Boundary terms in a cluster bound for the spinless t–V model on the two-leg ladder at n = 3/8

Spinless fermions move on an infinite one-dimensional lattice with sites A and B in each cell. Each cell's bonds, with the far end's cell offset in brackets, are of two types:
  α (legs): A–A(1), B–B(1), with t = 1, V = 2
  β (rungs): A–B, with t = 0.7, V = 1.4
Each site has three bonds.

  H = Σ_bonds [−t T_ij + V n_i n_j],

with T_ij = c†_i c_j + h.c. and n_i = c†_i c_i. There are n = 3/8 fermions per site, or 3/4 per cell, and e is the ground-state energy per site.

Take the cluster A0 B0 A1 B1 A2 B2 A3, with sites numbered 1 to 7 in that order. Sites are named by position, so B1 is site B of cell 1. Which equalities between the means of equivalent operators raise its lower bound on e most, starting from equal weights?

Bounds are rounded outwards (lower ones down, upper ones up). Gaps and percentages come from the printed numbers.

Averaging a ground state over the lattice's symmetries keeps its energy and gives equivalent terms equal means. All sites are equivalent. So if a cluster operator h has the same total coefficient, for each type of term, as one cell of H − μ Σ n_i, then 2e − 0.75μ = ⟨h⟩, which is at least the lowest level λ of h over all sectors of particle number. Each bound has its own best μ, and a cluster's means refer to a mixture of the lowest states of h with the right density. The cluster has the bonds α 13 24 35 46 57, β 12 34 56. Equal weights give
  h = −0.4(T_13 + T_24 + T_35 + T_46 + T_57) − (7/30)(T_12 + T_34 + T_56) + 0.8(n_1 n_3 + n_2 n_4 + n_3 n_5 + n_4 n_6 + n_5 n_7) + (7/15)(n_1 n_2 + n_3 n_4 + n_5 n_6) − μ[(2/7)(n_1 + n_2 + n_3 + n_4 + n_5 + n_6 + n_7)],
and e ≥ −0.5952 at μ ≈ −0.11. The largest sector has 35 states. Some of the means that should agree are (uncertified)
  T_13 0.561, T_24 0.604, T_35 0.353, T_46 0.637, T_57 0.848;
  n_1 n_3 0.014, n_2 n_4 0.013, n_3 n_5 0.037, n_4 n_6 0.012, n_5 n_7 0.008;
  T_12 0.355, T_34 0.140, T_56 0.176;
  n_1 n_2 0.055, n_3 n_4 0.083, n_5 n_6 0.078;
  n_1 0.458, n_2 0.271, n_3 0.243, n_4 0.454, n_5 0.403, n_6 0.287, n_7 0.507.

Upper bounds come from trial states. Uncorrelated sites, filled at random, have energy 243/640. A Hartree–Fock state with about equal densities on all sites gives e ≤ −0.4133. Matrix-product states of bond dimension 16, 40 and 100 give e ≤ −0.4622, −0.4639 and −0.4641. A gap is the distance from a lower bound to −0.4641, relative to the energy 243/640 + 0.4641 ≈ 0.8438 gained over the uncorrelated sites.

If operators F and G are equivalent in the lattice, a multiple of F − G may be added to h, and the best one forces ⟨F⟩ = ⟨G⟩. For the five types of operator whose means disagree most, among simple ones on up to three orbitals, imposing just the most violated relation gives
  T_57 − T_35, with mean 0.495: e ≥ −0.5700;
  n_4 T_57 − n_2 T_35, with mean 0.275: e ≥ −0.5806;
  n_7 − n_3, with mean 0.264: e ≥ −0.5823;
  T_26 − T_15, with mean 0.227: e ≥ −0.5876;
  T_12 − T_34, with mean 0.215: e ≥ −0.5909.
Each step below makes such trials and keeps the best, reoptimizing all coefficients. An arrow is a translation, and ~ another symmetry.
step | F | G | their sites | ⟨F⟩, ⟨G⟩ before | both after | lower bound | its rise as a share of the starting gap
1 | T_57 | T_35 | A2 A3 → A1 A2 | 0.848, 0.353 | 0.606 | −0.5700 | 19%
2 | T_12 | T_34 | A0 B0 → A1 B1 | 0.302, 0.050 | 0.118 | −0.5645 | 4.2%
3 | T_26 | T_37 | B0 B2 ~ A1 A3 | 0.414, 0.213 | 0.293 | −0.5591 | 4.1%
4 | n_3 n_4 | n_1 n_2 | A1 B1 → A0 B0 | 0.140, 0.059 | 0.107 | −0.5546 | 3.4%
5 | n_1 T_24 | n_6 T_57 | A0 B0 B1 ~ B2 A2 A3 | 0.275, 0.147 | 0.208 | −0.5512 | 2.6%
6 | T_47 | T_16 | B1 A3 ~ A0 B2 | −0.157, −0.263 | −0.224 | −0.5491 | 1.6%
7 | n_6 T_12 | n_5 T_12 | B2 A0 B0 ~ A2 A0 B0 | 0.143, 0.100 | 0.122 | −0.5482 | 0.7%
8 | n_3 T_27 | n_6 T_27 | A1 B0 A3 ~ B2 B0 A3 | −0.236, −0.274 | −0.235 | −0.5476 | 0.5%
9 | T_24 | T_13 | B0 B1 ~ A0 A1 | 0.614, 0.561 | 0.585 | −0.5471 | 0.4%

At step 4 the largest mismatch, 0.153 between n_4 and n_2, would have gained 0.0026, against 0.0045 for the one kept. Steps 3, 5, 6, 7 and 8 bring in operators that h did not contain. Rounded to three decimals, the final certificate, at μ = 0.54, adds to h
  0.258(T_57 − T_35) + 0.163(T_12 − T_34) + 0.088(T_26 − T_37) + 0.393(n_3 n_4 − n_1 n_2) + 0.113(n_1 T_24 − n_6 T_57) + 0.039(T_47 − T_16) + 0.08(n_6 T_12 − n_5 T_12) + 0.085(n_3 T_27 − n_6 T_27) + 0.034(T_24 − T_13).
With 0, 1, 2, … fermions the lowest levels are about 0.00, −1.15, −1.499, −1.499, −1.499, −0.65, 1.26, 4.32. The proved minimum gives e ≥ [−1.4994 + 0.54 × 0.75]/2 = −0.5472. A separate certificate, not shown, has less rounded coefficients, and its own minimum over all particle numbers gives −0.5471.

Optimizing the weights of H's terms imposes 18 relations and gives −0.5467. Whole families add to that:
family | more relations | lower bound | share of that gap closed
+ n_k n_i n_j | 25 | −0.5443 | 2.9%
+ n_i n_j | 8 | −0.5456 | 1.3%
+ T_ij | 8 | −0.5458 | 1.1%
+ the families on up to two orbitals together | 16 | −0.5446 | 2.5%
+ the families on up to three orbitals together | 118 | −0.5440 | 3.3%
The single families' largest mismatches at the optimized weights are n_1 n_4 n_5 0.085 against n_2 n_3 n_6 0.068; n_1 n_4 0.181 against n_2 n_3 0.163; T_26 0.252 against T_15 0.229.
The last row includes 77 relations from families that were not tried alone. The last row took 0.7 s from a warm start, and the nine chosen relations reach 94% of its gain over their starting point.

The gap 0.0799 of the best bound splits among the terms of H by the difference of their uncertified means:
term | coefficient per site | mean in the bound | in the best trial state | part of the gap
T_ij on α bonds | −1 | 0.57461 | 0.51131 | 0.0633
n_i n_j on α bonds | 2 | 0.02654 | 0.02947 | 0.0059
T_ij on β bonds | −0.35 | 0.23337 | 0.19294 | 0.0142
n_i n_j on β bonds | 0.7 | 0.08465 | 0.07965 | −0.0035

Result: −0.5440 ≤ e ≤ −0.4641, a gap of 9.5%. The lower bound comes from adding the families on up to three orbitals together, by a separate certificate that is not shown. The best mean-field energy found, −0.4133, is too high by 0.0508 to 0.1307.